The saturation field of a spin-(1, ½) Heisenberg strip with two sites, three triangles and one square per cell

Each cell n ∈ ℤ has spins aₙ and bₙ of lengths 1 and ½ (ħ = 1), and

H = H₀ − h Sᶻ_total, with H₀ = Σₙ [aₙ·bₙ + bₙ·aₙ₊₁ + aₙ·aₙ₊₁ + aₙ·bₙ₊₁ + bₙ·aₙ₊₂].

Bracket h_sat, the least h at which the polarized state is a ground state.

Upper bounds are rounded up.

The polarized state has ⟨H₀⟩ = 4 × 1/2 + 1 = 3 per cell. A magnon (one spin lowered by a step) of momentum k costs an eigenvalue of h + T, where the Hermitian matrix T has

T_aa = −4 + 2 cos k, T_bb = −4, T_ab = 0.5√2 (1 + e^(−ik) + e^(ik) + e^(−2ik)).

With u = cos k, det(h + T) = h² + 2uh − 8h − 4u³ − 4u² − 8u + 16. This is h(h − 6) at k = 0 and (h − 6)(h − 4) at k = π. Over all k, the largest root in h occurs at k = 0. Below it a magnon lowers the energy, so h_sat ≥ h₁ = 6, where det(h + T) = −4(u − 1)(u + 1)².

For each spin let ν = s − Sᶻ and β = S⁺/√(2s). Then, summing the quadratic form over sites, H = const + β†(h + T)β + V, with

V = Σₙ [ν(aₙ)ν(bₙ) + ν(bₙ)ν(aₙ₊₁) + ν(aₙ)ν(aₙ₊₁) + ν(aₙ)ν(bₙ₊₁) + ν(bₙ)ν(aₙ₊₂) + (h − 4) ν(aₙ)(ν(aₙ) − 1)/2].

Every part is nonnegative at h₁, so h_sat = h₁ exactly.

For comparison, H is the sum of the translates of

K = (1/2) (a₂·b₂ + a₃·b₃ + b₁·a₂ + b₂·a₃) + a₂·a₃ + a₂·b₃ + b₁·a₃ − h[(1/2) (aᶻ₂ + aᶻ₃) + (1/3) (bᶻ₁ + bᶻ₂ + bᶻ₃)],

whose polarized state lies below all its states with 1, 2, 3 and 4 magnons beyond h ≈ 6.396, 5.743, 4.762 and 3.789 respectively (no larger number needs more than the highest of these), so h_sat ≤ 6.396. Adding to K the best terms that cancel between translates gives 6.00001.

With coupling g on bₙ·aₙ₊₂, the cluster a₁…b₃ confirms each h₁ as h_sat to 0.00001:

g | h₁ | reached at
−1 | (7 + √17)/2 ≈ 5.5616 | k = π
0.25 | (71 + √433)/16 ≈ 5.7380 | k = π
0.5 | (37 + √89)/8 ≈ 5.8042 | k = π
1.5 | 6.75 | k = 0
2 | 7.5 | k = 0
3 | 9 | k = 0